Choosing operators to bound an observable: two empty orbitals and two lone pairs of BS⁺ at 2.15 Å

BS⁺, with its nuclei 2.15 Å apart along z. We keep 4 electrons in 4 localized RHF/cc-pVDZ orbitals, and freeze the other 16. Filled in the mean field: 1 = px(S), 2 = py(S). Empty: 3 = px(B), 4 = py(B).

Let a_p and b_p remove an up and a down electron from orbital p, and E_pq = a_p†a_q + b_p†b_q. Then H = Σ h_pq E_pq + ½ Σ (pq|rs) (E_pq E_rs − δ_qr E_ps) is defined by these rounded integrals, with h_pq = h_qp and (pq|rs) = (qp|rs) = (rs|pq). Any others are set to zero. That can drop small repulsion integrals, apart from their mean field, which we add to h. With that and the rounding, this H is only a model of the active space. Energies are in millihartree.
h11 = −1844, h22 = −1844, h33 = −1255, h44 = −1255, h13 = 158, h24 = 158
(11|11) = 438, (11|22) = 393, (11|33) = 271, (11|44) = 259, (22|22) = 438, (22|33) = 259, (22|44) = 271, (33|33) = 445, (33|44) = 402, (44|44) = 445
(12|12) = 22, (13|13) = 48, (14|14) = 5, (23|23) = 5, (24|24) = 48, (34|34) = 22
(11|13) = −63, (11|24) = −51, (22|13) = −51, (22|24) = −63, (33|13) = 60, (33|24) = 50, (44|13) = 50, (44|24) = 60
(12|14) = −6, (12|23) = −6, (12|34) = 6, (13|24) = 39, (14|23) = 5, (14|34) = 5, (23|34) = 5

E₀ is the lowest energy of this finite-basis H for 4 electrons with total spin 0. ⟨H⟩ is linear in the moments γ_pq = ⟨E_pq⟩ and Γ(pq|rs) = ⟨E_pq E_rs⟩ − δ_qr γ_ps, the spin-free one- and two-electron reduced density matrices (RDMs). As H is real, we can take the state to be real, with γ_pq = γ_qp and Γ(pq|rs) = Γ(rs|pq) = Γ(qp|sr). Minimizing ⟨H⟩ over all values of the moments that meet a chosen set of necessary conditions is a semidefinite program, and gives a lower bound (the variational 2-RDM method, or bootstrap).

Our operators are the excitations E_pq, the triplet excitations M_pq = √6 b_p†a_q, the singlet pairs S_pq = b_q a_p + b_p a_q, the triplet pairs T_pq = √6 a_q a_p, the hole pairs S† and T†, and c_p = √2 a_p and c†. The square roots only clear fractions. Averaging a state over all directions of its spin leaves γ and Γ unchanged, so we always do so, for trial states too. Then γ and Γ determine the averages of our operators' products. Normal ordering gives
⟨E_pq†E_rs⟩ = δ_pr γ_qs + Γ(qp|rs)
⟨M_pq†M_rs⟩ = 3δ_pr γ_qs − Γ(qp|rs) − 2Γ(qs|rp)
⟨S_pq†S_rs⟩ = Γ(pr|qs) + Γ(ps|qr)
⟨T_pq†T_rs⟩ = Γ(pr|qs) − Γ(ps|qr)
For holes, add 2δ_pq w_rs + 2δ_rs w_pq − δ_ps w_rq − δ_rq w_ps to each Γ(pq|rs), where w = δ − γ.

The N-representability conditions that we impose are:
- Sum rules, two for the number of electrons and one for the total spin: Σ γ_pp = 4, Σ_r Γ(pq|rr) = 3γ_pq and Σ_r Γ(pr|rq) = 0.
- Box bounds: 0 ≤ γ_pp ≤ 2, 0 ≤ Γ(pp|qq) ≤ 4, and any other γ is within ±1 and Γ within ±2.
- ⟨A†A⟩ ≥ 0 for each single operator A above.
- The square O†O has ⟨O†O⟩ ≥ 0 for every real combination O of the operators in a chosen basis, so that their moment matrix ⟨A†B⟩ is positive semidefinite. It has a block for each type of operator, and the constant 1 counts as type E. Complete blocks give the P (S, T), Q (S†, T†) and G (E, M) conditions.

This H is small enough to diagonalize, so we do that first. To make a trial state, we take the main kets of the exact lowest state, and optimize and round their amplitudes. This trial state, which we don't normalize, gives an upper bound. In its kets, pq creates the singlet pair a_p†b_q† + a_q†b_p†, and pp creates a_p†b_p†.
ψ = 200|11 22⟩ − 19|11 44⟩ − 19|22 33⟩ + 15|11 24⟩ + 15|13 22⟩ − 15|13 24⟩ + 6|13 44⟩ + 6|24 33⟩ + 2|12 34⟩ − |33 44⟩
Its energy is U ≈ −4992.965, and its correlation energy, counted from its first ket, is 21. The orbitals hold 1.94, 1.94, 0.06 and 0.06 electrons. By the gap we mean U minus the lower bound, and by a gain or loss a rise or fall of the lower bound. We also solve with complete blocks beforehand, and use that bound and E₀ to judge our progress and decide when to stop.

We want to bound X = γ33 in the lowest state with this number and spin. It is the number of electrons in orbital 3, and is 0.0567 in ψ. That lowest state has ⟨H⟩ ≤ U, so we add that to the conditions, and find the least and the greatest X that they allow. We start from the 50 operators that come nearest to annihilating ψ, add 4 by a greedy search for the energy's bound, and drop 23 that add little to it. That gives this basis:
Block E: E13, E24, E31, E33, E44
Block M: all but M11, M31 and M32
Block S: all but S11, S12, S14 and S22
Block S†: S11†, S22†, S24†, S33†
Block T†: T12†, T14†, T23†

We first find the interval that complete blocks allow, so that we can stop if ours gets nearly as narrow. At each step we look for single operators or groups of up to three that would rule out the solution at either end, and shortlist them by cheap estimates that use ψ. We try each candidate by solving for both ends again, and keep the one that narrows the interval most per operator. Those that we show or work through are picked afterwards: the winner, the best for each end and for the energy, and a sample that favours the better ones. We give each with the lowest eigenvalue that its block would have at each end's solution, and with what it would gain for the energy's own lower bound. The ends are rounded outwards, and their rises and falls follow from the rounded ends. Choices are made before rounding, and ties or very near ties are broken arbitrarily. Gains, losses and computed bounds follow from the rounded gaps, so a very small gain or loss shows as zero. Moments, matrix entries, weights and other diagnostics are each rounded from unrounded values, so they can disagree in the last digits, or show as zero when small. Numbers are computed in floating point unless they are called proved. Proved bounds are also rounded outwards, and the proof rounds U up. By the minimizer we mean the optimal moments, taken near their analytic centre if they aren't unique.

Step 1. Now 0.003 ≤ X ≤ 0.552, and the gap is 23.97. We try 19 candidates, and show 6.
The solution with the greatest X has Γ(11|24) = 1.02 (0.22 in ψ; coefficient −102 in ⟨H⟩, counting every term with this moment), Γ(13|24) = −0.72 (−0.28 in ψ; coefficient 78 in ⟨H⟩), Γ(11|13) = 0.77 (0.11 in ψ; coefficient −126 in ⟨H⟩), γ11 = 1.59, γ44 = 0.27, Γ(11|11) = 1.38, Γ(13|31) = 0.12 and Γ(24|42) = 0.17. For O = E24 + 0.5 E31 − 0.4 E11,
⟨O†O⟩ = [γ44 + Γ(24|42)] + 0.25[γ11 + Γ(13|31)] + 0.16[γ11 + Γ(11|11)] + Γ(13|24) − 0.8Γ(11|24) − 0.4Γ(11|13) = 0.44 + 0.43 + 0.48 − 0.72 − 0.82 − 0.31 = −0.50, against 0.70 in ψ.
add | eigenvalue at the least X | at the greatest | rise of the least X | fall of the greatest | gain for the energy
E11 | −0.0026 | −0.88 | 0.000 | 0.314 | 11.22
1 | −0.0026 | −0.58 | 0.000 | 0.314 | 11.00
E22 | −0.0027 | −1.1 | 0.000 | 0.311 | 10.75
E42 | −0.037 | −0.078 | 0.007 | 0.016 | 1.22
M32 | −0.028 | −1.1 | 0.000 | 0.066 | 0.33
S12 | −0.000010 | −0.081 | 0.000 | 0.016 | 0.02
We keep E11, which counts the electrons in px(S).

Step 2. Now 0.003 ≤ X ≤ 0.238, and the gap is 12.75. We try 17 candidates, and show 7.
The solution with the greatest X has Γ(13|24) = −0.50 (−0.28 in ψ; coefficient 78 in ⟨H⟩) and Γ(14|23) = 0.29 (0.11 in ψ; coefficient 10 in ⟨H⟩). For A = T34, B = T14 and C = T12,
⟨A†A⟩ = Γ(33|44) − Γ(34|43) = 0.09
⟨A†B⟩ = Γ(13|44) − Γ(14|43) = −0.14, ⟨B†B⟩ = Γ(11|44) − Γ(14|41) = 0.25
⟨A†C⟩ = Γ(13|24) − Γ(14|23) = −0.79, ⟨B†C⟩ = Γ(11|24) − Γ(12|41) = −0.04, ⟨C†C⟩ = Γ(11|22) − Γ(12|21) = 5.04
So O = A + 0.4B + 0.2C has ⟨O†O⟩ = −0.10, against 0.14 in ψ.
add | at the least | at the greatest | rise | fall | energy
E22 | −0.000003 | −0.014 | 0.000 | 0.001 | 0.32
E42 | −0.043 | −0.10 | 0.014 | 0.083 | 8.64
S22 | −0.042 | −0.017 | 0.000 | 0.000 | 1.36
S12†, S14†, S23† | −0.0016 | −0.057 | 0.000 | 0.007 | 0.23
S13† | −0.0010 | −0.019 | 0.000 | 0.001 | 0.38
S44† | −0.018 | −0.013 | 0.000 | 0.002 | 0.39
T12, T14, T34 | −0.022 | −0.093 | 0.002 | 0.023 | 2.39
We keep E42, which moves an electron from py(S) to py(B).

Step 3. Now 0.0179 ≤ X ≤ 0.1544, and the gap is 4.11. We try 18 candidates, and show 8.
The solution with the greatest X has Γ(11|33) = 0.107 (0.04 in ψ), Γ(13|33) = −0.072 (−0.02 in ψ; coefficient 120 in ⟨H⟩), Γ(13|13) = −0.311 (−0.17 in ψ; coefficient 48 in ⟨H⟩), γ11 = 1.85, γ13 = 0.11, γ33 = 0.154, Γ(13|31) = 0.091 and Γ(33|33) = 0.05. For O = M13 − 0.4 M33 − 0.1 M31,
⟨O†O⟩ = [3γ33 − 2Γ(11|33) − Γ(13|31)] + 0.16[3γ33 − 3Γ(33|33)] + 0.01[3γ11 − 2Γ(11|33) − Γ(13|31)] + 2.4Γ(13|33) + 0.6Γ(13|13) + 0.08[3γ13 − 3Γ(13|33)] = 0.157 + 0.050 + 0.052 − 0.173 − 0.187 + 0.044 = −0.057, against 0.0079 in ψ.
add | at the least | at the greatest | rise | fall | energy
E14, E32, E34 | 0 | −0.016 | 0.0000 | 0.0043 | 0.08
E22 | −0.00087 | −0.0034 | 0.0002 | 0.0030 | 0.37
E23, E32, E43 | −0.014 | −0.0026 | 0.0031 | 0.0001 | 0.41
M31 | −0.016 | −0.056 | 0.0037 | 0.0296 | 1.59
M32 | −0.052 | −0.039 | 0.0041 | 0.0160 | 1.28
S11 | −0.010 | −0.040 | 0.0023 | 0.0100 | 0.72
S22 | −0.041 | −0.020 | 0.0025 | 0.0059 | 0.83
S44† | −0.014 | −0.010 | 0.0011 | 0.0023 | 0.28
We keep M31, which moves an electron from px(S) to px(B) and flips its spin.

Step 4. Now 0.0216 ≤ X ≤ 0.1248, and the gap is 2.523. We try 17 candidates, and show 9.
The solution with the greatest X has Γ(24|33) = −0.08 (−0.04 in ψ; coefficient 100 in ⟨H⟩) and Γ(13|24) = −0.38 (−0.28 in ψ; coefficient 78 in ⟨H⟩). For A = S34, B = S23 and C = S12,
⟨A†A⟩ = Γ(33|44) + Γ(34|43) = 0.0298
⟨A†B⟩ = Γ(23|34) + Γ(24|33) = −0.0423, ⟨B†B⟩ = Γ(22|33) + Γ(23|32) = 0.084
⟨A†C⟩ = Γ(13|24) + Γ(14|23) = −0.210, ⟨B†C⟩ = Γ(12|23) + Γ(13|22) = 0.163, ⟨C†C⟩ = Γ(11|22) + Γ(12|21) = 1.84
So O = A + 0.3B + 0.1C has ⟨O†O⟩ = −0.0018, against 0.0022 in ψ.
add | at the least | at the greatest | rise | fall | energy
1 | −0.0013 | −0.0034 | 0.0019 | 0.0076 | 0.521
E21, E23, E41 | −0.0060 | −0.021 | 0.0030 | 0.0066 | 0.646
E23, E32, E43 | −0.015 | −0.014 | 0.0045 | 0.0039 | 0.628
E23, E41 | −0.0046 | −0.013 | 0.0017 | 0.0033 | 0.394
E23, E43 | −0.0044 | −0.0094 | 0.0017 | 0.0027 | 0.356
M32 | −0.055 | −0.046 | 0.0072 | 0.0194 | 1.244
S12 | 0 | −0.0019 | 0.0000 | 0.0000 | 0.000
S22 | −0.043 | −0.023 | 0.0032 | 0.0046 | 0.417
T34† | −0.011 | −0.031 | 0.0035 | 0.0187 | 0.957
We keep M32, which moves an electron from py(S) to px(B) and flips its spin.

Step 5. Now 0.0288 ≤ X ≤ 0.1054, and the gap is 1.279. We try 13 candidates, and show 8.
The solution with the greatest X has Γ(11|22) = 3.70 (3.80 in ψ) and Γ(13|22) = 0.35 (0.22 in ψ; coefficient −102 in ⟨H⟩). For A = T12†, B = T23† and C = T34†,
⟨A†A⟩ = 6 − 3γ11 − 3γ22 + Γ(11|22) − Γ(12|21) = 0.043
⟨A†B⟩ = 3γ13 + Γ(12|23) − Γ(13|22) = −0.076, ⟨B†B⟩ = 6 − 3γ22 − 3γ33 + Γ(22|33) − Γ(23|32) = 0.15
⟨A†C⟩ = Γ(13|24) − Γ(14|23) = −0.50, ⟨B†C⟩ = 3γ24 + Γ(23|34) − Γ(24|33) = 0.21, ⟨C†C⟩ = 6 − 3γ33 − 3γ44 + Γ(33|44) − Γ(34|43) = 5.54
So O = A + 0.4B + 0.1C has ⟨O†O⟩ = −0.022, against 0.017 in ψ.
add | at the least | at the greatest | rise | fall | energy
1 | −0.000079 | −0.00011 | 0.0001 | 0.0002 | 0.007
E22 | −0.00022 | −0.00036 | 0.0001 | 0.0002 | 0.007
E23, E41 | −0.0058 | −0.0082 | 0.0021 | 0.0030 | 0.204
S14 | −0.0039 | −0.0069 | 0.0019 | 0.0062 | 0.245
S22 | −0.0063 | −0.0084 | 0.0009 | 0.0026 | 0.107
T13, T24 | −0.016 | −0.031 | 0.0025 | 0.0097 | 0.354
T13†, T24† | −0.016 | −0.031 | 0.0025 | 0.0097 | 0.354
T34† | −0.012 | −0.022 | 0.0067 | 0.0189 | 0.712
We keep T34†, which puts a triplet pair into px(B) and py(B).

Step 6. Now 0.0355 ≤ X ≤ 0.0865, and the gap is 0.567. We try 12 candidates, and show 7.
The solution with the greatest X has Γ(22|33) = 0.14 (0.08 in ψ) and Γ(11|11) = 1.86 (1.91 in ψ). For A = E11, B = E22, C = E33 and D = E44,
⟨A†A⟩ = γ11 + Γ(11|11) = 3.77316
⟨A†B⟩ = Γ(11|22) = 3.746344, ⟨B†B⟩ = γ22 + Γ(22|22) = 3.84007
⟨A†C⟩ = Γ(11|33) = 0.053305, ⟨B†C⟩ = Γ(22|33) = 0.135165, ⟨C†C⟩ = γ33 + Γ(33|33) = 0.12020
⟨A†D⟩ = Γ(11|44) = 0.081398, ⟨B†D⟩ = Γ(22|44) = 0.039493, ⟨C†D⟩ = Γ(33|44) = 0.037124, ⟨D†D⟩ = γ44 + Γ(44|44) = 0.08091
So O = A − B + 0.98C − 0.97D has ⟨O†O⟩ = −0.00021, against 0.000063 in ψ.
add | at the least | at the greatest | rise | fall | energy
E12, E34, E43 | −0.0022 | −0.0010 | 0.0006 | 0.0001 | 0.027
E22 | −0.00027 | −0.00030 | 0.0001 | 0.0002 | 0.007
S12 | 0 | −0.0011 | 0.0000 | 0.0000 | 0.000
S13† | −0.0048 | −0.011 | 0.0012 | 0.0043 | 0.108
S44† | −0.010 | −0.013 | 0.0021 | 0.0053 | 0.148
T13, T24 | −0.016 | −0.024 | 0.0049 | 0.0110 | 0.294
T13†, T24† | −0.016 | −0.024 | 0.0049 | 0.0110 | 0.294
We keep T13 and T24.

Step 7. Now 0.0404 ≤ X ≤ 0.0755, and the gap is 0.273. We try 12 candidates, and show 5.
The solution with the greatest X has γ24 = 0.073 (0.090 in ψ; coefficient 316 in ⟨H⟩). For A = E14, B = E12 and C = E32,
⟨A†A⟩ = γ44 + Γ(14|41) = 0.0105
⟨A†B⟩ = γ24 + Γ(12|41) = −0.0258, ⟨B†B⟩ = γ22 + Γ(12|21) = 0.065
⟨A†C⟩ = Γ(14|23) = 0.104, ⟨B†C⟩ = Γ(12|23) = −0.150, ⟨C†C⟩ = γ22 + Γ(23|32) = 1.88
So O = A + 0.3B − 0.03C has ⟨O†O⟩ = −0.0010, against 0.00035 in ψ.
add | at the least | at the greatest | rise | fall | energy
E12, E14, E23 | −0.00040 | −0.00057 | 0.0000 | 0.0001 | 0.002
E12, E14, E32 | −0.00084 | −0.00091 | 0.0008 | 0.0011 | 0.028
E14, E32, E34 | −0.00083 | −0.00089 | 0.0007 | 0.0011 | 0.027
S12 | 0.0001 | −0.00077 | 0.0000 | 0.0000 | 0.000
S44† | −0.0012 | −0.0015 | 0.0000 | 0.0000 | 0.001
We keep E12, E14 and E32.

Step 8. Now 0.0412 ≤ X ≤ 0.0744, and the gap is 0.245. We try 17 candidates, and show 8.
The solution with the greatest X has γ24 = 0.074 (0.090 in ψ; coefficient 316 in ⟨H⟩). For A = E14, B = E12, C = E23 and D = E32,
⟨A†A⟩ = γ44 + Γ(14|41) = 0.01174
⟨A†B⟩ = γ24 + Γ(12|41) = −0.02513, ⟨B†B⟩ = γ22 + Γ(12|21) = 0.0621
⟨A†C⟩ = Γ(14|32) = −0.00331, ⟨B†C⟩ = Γ(12|32) = 0.0019, ⟨C†C⟩ = γ33 + Γ(23|32) = 0.0113
⟨A†D⟩ = Γ(14|23) = 0.1089, ⟨B†D⟩ = Γ(12|23) = −0.148, ⟨C†D⟩ = Γ(23|23) = −0.019, ⟨D†D⟩ = γ22 + Γ(23|32) = 1.88
So O = A + 0.3B + 0.2C − 0.03D has ⟨O†O⟩ = −0.00034, against 0.00080 in ψ.
add | at the least | at the greatest | rise | fall | energy
E23 | −0.00044 | −0.00033 | 0.0003 | 0.0003 | 0.010
E21, E23 | −0.0010 | −0.00076 | 0.0007 | 0.0006 | 0.019
E34 | −0.00024 | −0.00036 | 0.0000 | 0.0001 | 0.003
E41 | −0.00017 | −0.00018 | 0.0001 | 0.0002 | 0.006
E43 | −0.000081 | −0.000087 | 0.0000 | 0.0001 | 0.002
S11, S22 | −0.0028 | −0.0032 | 0.0000 | 0.0001 | 0.003
S22 | 0.0001 | −0.0019 | 0.0000 | 0.0000 | 0.001
S13† | −0.00082 | −0.00025 | 0.0000 | 0.0000 | 0.000
We keep E23, which moves an electron from px(B) to py(S).

Step 9. Now 0.0415 ≤ X ≤ 0.0741, and the gap is 0.235. We try 16 candidates, and show 5.
The solution with the greatest X has Γ(14|32) = −0.0028 (0.0000 in ψ; coefficient 10 in ⟨H⟩) and Γ(14|43) = 0.0214 (0.0200 in ψ; coefficient 10 in ⟨H⟩). For A = E14, B = E34, C = E23 and D = E32,
⟨A†A⟩ = γ44 + Γ(14|41) = 0.01193
⟨A†B⟩ = Γ(14|43) = 0.02142, ⟨B†B⟩ = γ44 + Γ(34|43) = 0.0483
⟨A†C⟩ = Γ(14|32) = −0.00279, ⟨B†C⟩ = Γ(23|43) = −0.0006, ⟨C†C⟩ = γ33 + Γ(23|32) = 0.0115
⟨A†D⟩ = Γ(14|23) = 0.1089, ⟨B†D⟩ = γ24 + Γ(23|34) = 0.1000, ⟨C†D⟩ = Γ(23|23) = −0.019, ⟨D†D⟩ = γ22 + Γ(23|32) = 1.88
So O = A − 0.36B + 0.2C − 0.04D has ⟨O†O⟩ = −0.00032, against 0.00048 in ψ.
add | at the least | at the greatest | rise | fall | energy
E21 | −0.00049 | −0.00032 | 0.0004 | 0.0003 | 0.009
E21, E34, E43 | −0.0019 | −0.0025 | 0.0005 | 0.0007 | 0.016
E34 | −0.00035 | −0.00047 | 0.0001 | 0.0002 | 0.004
E34, E41, E43 | −0.0011 | −0.0012 | 0.0007 | 0.0007 | 0.018
E41 | −0.000003 | −0.000004 | 0.0000 | 0.0001 | 0.000
We keep E21, which moves an electron from px(S) to py(S).

Step 10. Now 0.0419 ≤ X ≤ 0.0738, and the gap is 0.226. We try 12 candidates, and show 6.
The solution with the greatest X has Γ(12|23) = −0.15 (−0.11 in ψ; coefficient −12 in ⟨H⟩) and Γ(23|32) = −0.062 (−0.045 in ψ; coefficient 5 in ⟨H⟩). For A = E23, B = E21 and C = E41,
⟨A†A⟩ = γ33 + Γ(23|32) = 0.01172
⟨A†B⟩ = γ13 + Γ(12|23) = −0.02060, ⟨B†B⟩ = γ11 + Γ(12|21) = 0.0448
⟨A†C⟩ = Γ(14|23) = 0.1098, ⟨B†C⟩ = Γ(12|41) = −0.0992, ⟨C†C⟩ = γ11 + Γ(14|41) = 1.88
So O = A + 0.4B − 0.04C has ⟨O†O⟩ = −0.00019, against 0.00018 in ψ.
add | at the least | at the greatest | rise | fall | energy
1 | −0.000070 | −0.00013 | 0.0000 | 0.0001 | 0.003
E34, E43 | −0.0020 | −0.0028 | 0.0001 | 0.0004 | 0.007
E41 | −0.00047 | −0.00043 | 0.0002 | 0.0002 | 0.006
S13† | −0.00083 | −0.00075 | 0.0000 | 0.0000 | 0.000
S13†, S44† | −0.0042 | −0.0056 | 0.0001 | 0.0002 | 0.004
S44† | −0.0010 | −0.00046 | 0.0000 | 0.0000 | 0.000
We keep E41, which moves an electron from px(S) to py(B).

Step 11. Now 0.0421 ≤ X ≤ 0.0736, and the gap is 0.220. We try 11 candidates, and show 7.
The solution with the greatest X has γ11 = 1.926 (1.943 in ψ) and Γ(12|43) = −0.054 (−0.046 in ψ; coefficient 12 in ⟨H⟩). For A = E21, B = E43, C = E14 and D = E12,
⟨A†A⟩ = γ11 + Γ(12|21) = 0.04510
⟨A†B⟩ = Γ(12|43) = −0.05372, ⟨B†B⟩ = γ33 + Γ(34|43) = 0.0635
⟨A†C⟩ = Γ(12|14) = 0.0017, ⟨B†C⟩ = Γ(14|34) = −0.0013, ⟨C†C⟩ = γ44 + Γ(14|41) = 0.0119
⟨A†D⟩ = Γ(12|12) = −0.0015, ⟨B†D⟩ = Γ(12|34) = −0.0035, ⟨C†D⟩ = γ24 + Γ(12|41) = −0.0248, ⟨D†D⟩ = γ22 + Γ(12|21) = 0.061
So O = A + 0.9B + 0.4C + 0.25D has ⟨O†O⟩ = −0.0013, against 0.0011 in ψ.
add | at the least | at the greatest | rise | fall | energy
1 | −0.00013 | −0.00015 | 0.0002 | 0.0001 | 0.006
E22 | −0.00021 | −0.00023 | 0.0002 | 0.0001 | 0.006
E34 | −0.00074 | −0.00088 | 0.0001 | 0.0002 | 0.003
E34, E43 | −0.0025 | −0.0032 | 0.0002 | 0.0002 | 0.007
E43 | −0.00059 | −0.00090 | 0.0001 | 0.0001 | 0.002
S11 | −0.0032 | −0.0020 | 0.0001 | 0.0000 | 0.003
S11, S22 | −0.0035 | −0.0033 | 0.0001 | 0.0001 | 0.005
We keep the constant.

Step 12. Now 0.0423 ≤ X ≤ 0.0735, and the gap is 0.214. We try 9 candidates, and show 8.
The solution with the greatest X has Γ(11|13) = 0.16 (0.11 in ψ; coefficient −126 in ⟨H⟩) and Γ(11|11) = 1.881 (1.907 in ψ). For A = S11†, B = S13† and C = S33†,
⟨A†A⟩ = 4 − 4γ11 + 2Γ(11|11) = 0.0554
⟨A†B⟩ = −2γ13 + 2Γ(11|13) = 0.0627, ⟨B†B⟩ = 2 − γ11 − γ33 + Γ(11|33) + Γ(13|31) = 0.0895
⟨A†C⟩ = 2Γ(13|13) = −0.4023, ⟨B†C⟩ = −2γ13 + 2Γ(13|33) = −0.312, ⟨C†C⟩ = 4 − 4γ33 + 2Γ(33|33) = 3.76
So O = A − 0.5B + 0.07C has ⟨O†O⟩ = −0.0010, against 0.00079 in ψ.
add | at the least | at the greatest | rise | fall | energy
E34 | −0.00015 | −0.00031 | 0.0001 | 0.0003 | 0.005
E34, E43 | −0.0013 | −0.0016 | 0.0014 | 0.0023 | 0.046
E43 | −0.00025 | −0.00021 | 0.0002 | 0.0002 | 0.005
S11 | −0.00017 | −0.00010 | 0.0000 | 0.0000 | 0.000
S11, S22 | −0.0022 | −0.0027 | 0.0000 | 0.0001 | 0.001
S22 | −0.000043 | −0.00026 | 0.0000 | 0.0000 | 0.000
S13† | −0.0022 | −0.0027 | 0.0001 | 0.0002 | 0.002
S44† | −0.0027 | −0.0028 | 0.0001 | 0.0002 | 0.003
We keep E34 and E43.

Step 13. Now 0.0437 ≤ X ≤ 0.0712, and the gap is 0.168. We try 6 candidates.
The solution with the greatest X has γ24 = 0.077 (0.090 in ψ; coefficient 316 in ⟨H⟩). For A = S22†, B = S24† and C = S44†,
⟨A†A⟩ = 4 − 4γ22 + 2Γ(22|22) = 0.0394
⟨A†B⟩ = −2γ24 + 2Γ(22|24) = 0.0451, ⟨B†B⟩ = 2 − γ22 − γ44 + Γ(22|44) + Γ(24|42) = 0.0744
⟨A†C⟩ = 2Γ(24|24) = −0.330, ⟨B†C⟩ = −2γ24 + 2Γ(24|44) = −0.199, ⟨C†C⟩ = 4 − 4γ44 + 2Γ(44|44) = 3.81
So O = A − 0.4B + 0.06C has ⟨O†O⟩ = −0.0011, against 0.00015 in ψ.
add | at the least | at the greatest | rise | fall | energy
S11 | −0.00022 | −0.00019 | 0.0000 | 0.0000 | 0.000
S11, S22 | −0.0016 | −0.0020 | 0.0000 | 0.0000 | 0.001
S22 | −0.00015 | −0.00028 | 0.0000 | 0.0000 | 0.000
S44† | −0.0017 | −0.0020 | 0.0000 | 0.0001 | 0.003
S13† | −0.0014 | −0.0018 | 0.0000 | 0.0001 | 0.003
S13†, S44† | −0.0039 | −0.0050 | 0.0001 | 0.0002 | 0.005
We keep S44†, which puts a singlet pair into py(B).

We have added 17 operators. We stop here to keep the program small. A greedy search for the energy's bound, in which we allow larger groups, would have added E11, E14, E21, E23, E32, E34, E41, E42, E43, M31, M32, S11, S22, S13†, S44† and T34† instead. It takes one more step, which we undo because it gains less per operator than this search's threshold for a last step, about 0.72% of the gap. For X the threshold was 0.4% of the interval's width, so the comparison isn't on equal terms.
basis | least X | greatest X | energy's gap
chosen for X | 0.0437 | 0.0711 | 0.165
chosen for the energy | 0.0451 | 0.0689 | 0.126
complete | 0.0452 | 0.0687 | 0.122

For a proof, we bound H + fX from below with our basis, where 1/|f| is about the multiplier of the energy condition at each end. The certificates, rounded to rational numbers and verified in exact arithmetic, prove that in every state with this number and spin:
⟨H⟩ + 28X ≥ −4991.7388, so ⟨H⟩ ≤ −4992.9649 gives X ≥ 0.0437.
⟨H⟩ − 21X ≥ −4994.4561, so ⟨H⟩ ≤ −4992.9649 gives X ≤ 0.0711.
So we have proved 0.0437 ≤ X ≤ 0.0711 in the lowest state of this H with this number and spin. The exact state from our earlier diagonalization has X ≈ 0.0561.